Three electrons in a double well, in one dimension

Three electrons (ħ = m = 1) move in the continuum on the whole line, in the potential v(x) = −6 exp(−(x + 1.5)²/0.5625) − 5 exp(−(x − 1.5)²/0.5625). They have the softened Coulomb repulsion w(r) = 1/√(r² + 1). E is the lowest doublet.

Bounds, including those on v, orbital energies and Onsager's cost, are rounded outwards (lower ones down, upper ones up). Gaps and the percentage recovered come from the printed numbers.

Cutting the line at ±5 with Neumann conditions can only lower E, and v ≥ −0.001 outside. With one, two or three electrons out there, their repulsion dropped and the rest bounded as below, the energy is at least −7.156 − 0.001 = −7.157, −4.027 − 2 × 0.001 = −4.029 or −3 × 0.001 = −0.003. So a lower bound for |x| < 5 holds on the whole line, up to −7.157.

Inside the cuts, orbitals 1 to 4 have energies of at least −4.027, −3.228, −0.951, −0.480. Dropping w gives E ≥ −2 × 4.027 − 3.228 = −11.282.

Onsager: w is positive definite, so the three electrons with countercharges 1.9 and 1 at −1.5 and 1.5 have energy ≥ 0, self-terms included. In place of their repulsion, v gains 1.9w(|x + 1.5|) + w(|x − 1.5|), at a cost of ½(3 + 1.9² + 1²)w(0) + 1.9w(3) ≤ 4.406. The new levels inside the cuts give E ≥ −2 × 1.923 − 1.686 − 4.406 = −9.938, recovering 87% of w's effect (about 1.55).

A preliminary trial state gives E ≤ −9.73. Bazley's inequality w ≥ P[P(w + c)⁻¹P]⁻¹P − c holds for any projection P and shift c > 0. If P keeps the orbital products with energy under the cutoff −9.73 + 3c, all others stay at or above −9.73, and a finite matrix gives the bound. Projected singly, the pairs in the orbitals (1,1,2), even or odd under exchange, would trade means for harmonic means:
pair | number | ⟨w⟩ | 1/⟨1/(w + 0.5)⟩ − 0.5
(1,1) even | 1 | 0.899 | 0.889
(1,2) odd | 1.5 | 0.326 − 0.0002 ≈ 0.326 | 0.322
(1,2) even | 0.5 | 0.326 + 0.0002 ≈ 0.326 | 0.322
First order is about −11.282 + 0.899 + 1.5 × 0.326 + 0.5 × 0.326 ≈ −9.731. The cutoff −8.23 keeps four doublets and gives −9.746. The best trial state's main configurations in the first eight orbitals have these uncertified weights.
orbitals | energy | in that matrix's lowest state | in the best trial state
(1,1,2) | −2 × 4.027 − 3.228 = −11.282 | 0.9991 | 0.9983
(1,1,4) | −2 × 4.027 − 0.480 = −8.534 | 0.0007 | 0.0008
(1,2,3) | −4.027 − 3.228 − 0.951 = −8.206 | left out | 0.0003
(1,1,3) | −2 × 4.027 − 0.951 = −9.005 | 0.0002 | 0.0003
all others | – | under 0.0005 | 0.0003

Rayleigh–Ritz with walls at ±5 gives upper bounds, and gaps are relative to w's effect, 1.55.
c | cutoff | Neumann states | lower | upper | gap | time
0.5 | −8.23 | 4 | −9.746 | −9.731 | 0.97% | 30 ms
1 | −6.73 | 18 | −9.7389 | −9.7326 | 0.41% | 30 ms
2 | −3.73 | 59 | −9.73463 | −9.73369 | 0.061% | 40 ms
3 | −0.73 | 164 | −9.73419 | −9.73391 | 0.018% | 50 ms
7 | 11.27 | 1119 | −9.7339934 | −9.7339835 | 0.00064% | 0.86 s
At the fixed cutoff −0.73, c = 0.15 gives −9.73517, c = 1.5 gives −9.73437, c = 3 gives −9.73419 and c = 3.3 gives only the omitted states' −0.73 − 3 × 3.3 = −10.63. Altogether −9.7339934 ≤ E ≤ −9.7339835.

Other repulsions give:
w | E
0.1/√(r² + 1) | [−11.12469, −11.12467]
0.25/√(r² + 1) | [−10.89227, −10.89225]
0.5/√(r² + 1) | [−10.50548, −10.50546]
1.5/√(r² + 1) | [−8.96536, −8.96530]